The magnetization curve of the spin-(1, ½) XX comb with single-ion anisotropy

Each cell n ∈ ℤ has spins aₙ and bₙ of lengths 1 and ½ (ħ = 1), and

H = H₀ − h Sᶻ_total, with H₀ = Σₙ [aˣₙaˣₙ₊₁ + aʸₙaʸₙ₊₁ + 2 (aˣₙbˣₙ + aʸₙbʸₙ) − (aᶻₙ)²].

Bound M, the ground state's Sᶻ per cell, for h ≥ 0.

Bounds on energies, M and h are rounded outwards (lower ones down, upper ones up). Widths come from the printed bounds.

Let e(h) be the ground-state energy per cell. At h = 1.4, the translates of

K = aˣ₁aˣ₂ + aʸ₁aʸ₂ + 2 (aˣ₁bˣ₁ + aʸ₁bʸ₁) − (5/6) (aᶻ₁)² − (1/6) (aᶻ₂)² − (14/15) aᶻ₁ − (7/15) aᶻ₂ − 1.4 bᶻ₁

add up to H. The lowest sectors of K begin at −2.815 for total Sᶻ = −½ (5 states), −3.453 for ½ (5), −3.4662 for 3/2 (3) and −3.1 for 5/2 (1). So e(1.4) ≥ −3.467.

Below, L ≤ e comes in the same way from clusters of up to nine spins, with optimized weights. These are separate certificates, which are not printed, and L(1.4) = −3.356 improves on the bound from K. A matrix-product state with ⟨H₀⟩ ≤ ε and magnetization m (both rounded safely) gives e ≤ U = ε − hm, rounded up. Reversing all spins shows that M ≥ 0 for h > 0. A ground state at h is a trial state at h′, so (h′ − h)M ≤ U(h) − L(h′), and the best h′ on each side gives the last column. A cluster certificate proves M = 1.5 for h > 2.001.

h | ε | m | U | L | proved M
0 | −2.8102 | 0 | −2.8102 | −2.841 | within ±0.18
0.2 | −2.8008 | 0.0935 | −2.8195 | −2.852 | 0 to 0.27
0.4 | −2.7715 | 0.1909 | −2.8478 | −2.88 | 0.01 to 0.38
0.6 | −2.7189 | 0.2957 | −2.8963 | −2.927 | 0.11 to 0.49
0.8 | −2.6384 | 0.4105 | −2.9668 | −2.998 | 0.21 to 0.61
1 | −2.5249 | 0.5365 | −3.0614 | −3.089 | 0.33 to 0.74
1.2 | −2.3721 | 0.6751 | −3.1822 | −3.209 | 0.46 to 0.87
1.4 | −2.1724 | 0.8286 | −3.3324 | −3.356 | 0.61 to 1.00
1.6 | −1.9128 | 1.0014 | −3.515 | −3.532 | 0.79 to 1.16
1.8 | −1.5735 | 1.2007 | −3.7347 | −3.746 | 1.01 to 1.33
2 | −0.99999 | 1.5 | −3.99999 | −4.00001 | 1.26 to 1.5
2.2 | −1 | 1.5 | −4.3 | −4.3 | 1.5

The trial magnetization rises at every step of this grid until it saturates.

At h = 1, the rows 0.6 and 1.4 give (−2.927 + 3.0614)/0.4 ≤ M ≤ (−3.0614 + 3.356)/0.4. That interval depends on the cluster (a run of sites in the order a₁, b₁, a₂, …) as follows.

best of up to three clusters of each length, by the sum of both L | L(0.6) | L(1.4) | M(1) | width, as a part of saturation | time
a₁b₁a₂ | −3.142 | −3.467 | 0 to 1.02 | 68% | 0.07 s
a₁…b₂ | −3.053 | −3.447 | 0.02 to 0.97 | 63% | 0.07 s
a₁…a₃ | −2.99 | −3.406 | 0.17 to 0.87 | 47% | 0.09 s
a₁…b₃ | −2.971 | −3.392 | 0.22 to 0.83 | 41% | 0.2 s
a₁…a₄ | −2.945 | −3.365 | 0.29 to 0.76 | 31% | 0.7 s
a₁…b₄ | −2.943 | −3.365 | 0.29 to 0.76 | 31% | 2 s
first table (up to 9 spins) | −2.927 | −3.356 | 0.33 to 0.74 | 27% | 6 s

The rounded table can't prove an exactly flat plateau, but it limits how wide one can be. A state of magnetization M has ⟨H₀⟩ ≥ L + hM for every row of the first table. To be a ground state it must lie at or below every trial energy, which is possible only between the fields listed here for chosen values of M.

M | ⟨H₀⟩ ≥ | lowest h | highest h
0 | −2.841 | 0 | (−2.7715 + 2.841)/0.1909 ≤ 0.37
1/2 | −2.589 | (−2.589 + 2.7189)/(0.5 − 0.2957) ≥ 0.63 | (−2.3721 + 2.589)/(0.6751 − 0.5) ≤ 1.24
1 | −1.932 | (−1.932 + 2.1724)/(1 − 0.8286) ≥ 1.40 | (−1.5735 + 1.932)/(1.2007 − 1) ≤ 1.79